Stark shift of 2-fluorofuran at 60 kV/cm

Treat 2-fluorofuran (SMILES Fc1ccco1) as a rigid rotor with principal axes a, b and c, ignoring nuclear spin. Its calculated dipole (B3LYP/def2-SVPD) is 1.6 D along the a axis and 0.74 D along the b axis. With no angular momentum about the field, a state is a function of the field's direction n = (x, y, z) in the frame (a, b, c). In GHz, with its rounded rotational constants, a coupling of 0.5034 per D·kV/cm and L = −i n×∇ on the unit sphere,

H = 9.23 L_x² + 3.68 L_y² + 2.63 L_z² − 48.3x − 22.4y.

Bound its lowest eigenvalue E, and how well 60 kV/cm orients the dipole. All claims are about this model, not about experiment.

Bounds, including derived ones and any figure marked "at least", are rounded outwards (lower ones down, upper ones up), and the field term's minimum is rounded down. Gaps and percentages come from the printed bounds.

The field term alone gives E ≥ −53.2415. To use the kinetic energy, take Barta's bound E ≥ min Hψ/ψ with ψ = exp(k·n). The linear part of this local energy is (6.31k_x − 48.3)x + (11.86k_y − 22.4)y, when k_z = 0, and the rest is −9.23(n×k)_x² − 3.68(n×k)_y² − 2.63(n×k)_z². Cancelling the linear part, with k ≈ (7.65, 1.89, 0), proves E ≥ −249, worse than before. The better choice k = (2.1, 0.8, 0) has

Hψ/ψ ≈ −35.049x − 12.912y − 1.683x² + 8.837xy − 11.598y² − 22.136z².

Add 22.14(x² + y² + z² − 1), which is zero, and complete the squares:

20.46(x + 0.216y − 0.8567)² + 9.587(y − 0.2786)² + 0.004z² − 37.897.

Done in exact fractions, this gives E ≥ −37.90.

From above, k = (2.6, 0.93, 0) has |⟨n⟩| = coth 2|k| − 1/(2|k|) = 0.8189592, with |k| = 2.761322, and energy (0.8189592/2.761322)(3.155·2.6² + 5.93·0.93² − 48.3·2.6 − 22.4·0.93). Hence E ≤ −35.576.

For a convergent ladder, keep the spherical harmonics up to J, and within the rest replace the field term by its minimum, about −53.2415. That lowers H and leaves only shell J + 1 coupled; higher shells lie above 2.63(J + 2)(J + 3) − 53.2415. At J = 0 the coupled levels solve E = −48.3²/[3(−46.93 − E)] − 22.4²/[3(−41.38 − E)], the rest of shell 1 lies at −40.33, and the bound is the least of all these.

J | lower | Ritz (upper) | gap/|E| | time
0 | −62 | 0 | 174% | 5 ms
1 | −52 | −27 | 70% | 4 ms
2 | −39.6 | −34.1 | 15% | 5 ms
3 | −35.88 | −35.50 | 1.1% | 6 ms
4 | −35.674 | −35.656 | 0.050% | 7 ms
5 | −35.66658 | −35.66609 | 0.0014% | 8 ms
6 | −35.666428 | −35.666417 | 3.1×10⁻⁵% | 10 ms
7 | −35.666425 | −35.666424 | 2.8×10⁻⁶% | 10 ms

So the exponentials miss E by 6.3% from below and 0.25% from above, and the ladder passes them at J = 3 and J = 4. Second-order perturbation theory, −(48.3²/6.31 + 22.4²/11.86)/3 = −137, is too low by at least 100. Harmonic libration about the field, with quanta 16.73 and 22.28, gives half their sum less 53.2415, or −33.74, too high by at least 1.9. Taken alone, the dipole along a gives [−32.479, −32.478] and the dipole along b gives [−9.3867, −9.3866]; their sum is too low by at least 6.1.

E is concave in the field, and its slope against the relative field is −√(48.3² + 22.4²)⟨cos⟩, for the angle between dipole and field. At 59.4 and 60.6 kV/cm it is at least −35.23207 and −36.10128, against at most −35.66642 midway. So (−35.23207 + 35.66642)/0.01 ≤ √(48.3² + 22.4²)⟨cos⟩ ≤ (−35.66642 + 36.10128)/0.01, and for 2-fluorofuran ⟨cos⟩ lies in [0.81581, 0.81677]. The last Ritz state has ⟨n⟩ = (0.771, 0.279, 0), uncertified, for a dipole along (0.907, 0.421, 0). The next eigenvalue of this H, 6.31 above E without a field, lies in [−14.56840, −14.56839] by the last row's matrices, which is 21.0980 to 21.0981 above it.

Gaps and ratios use the printed bounds unless stated. Intermediate decimals and uncertified values are each rounded from full precision, but the libration estimate uses the printed ones. The comparisons with E use the table's best bounds, which are tighter than the worked exponentials'.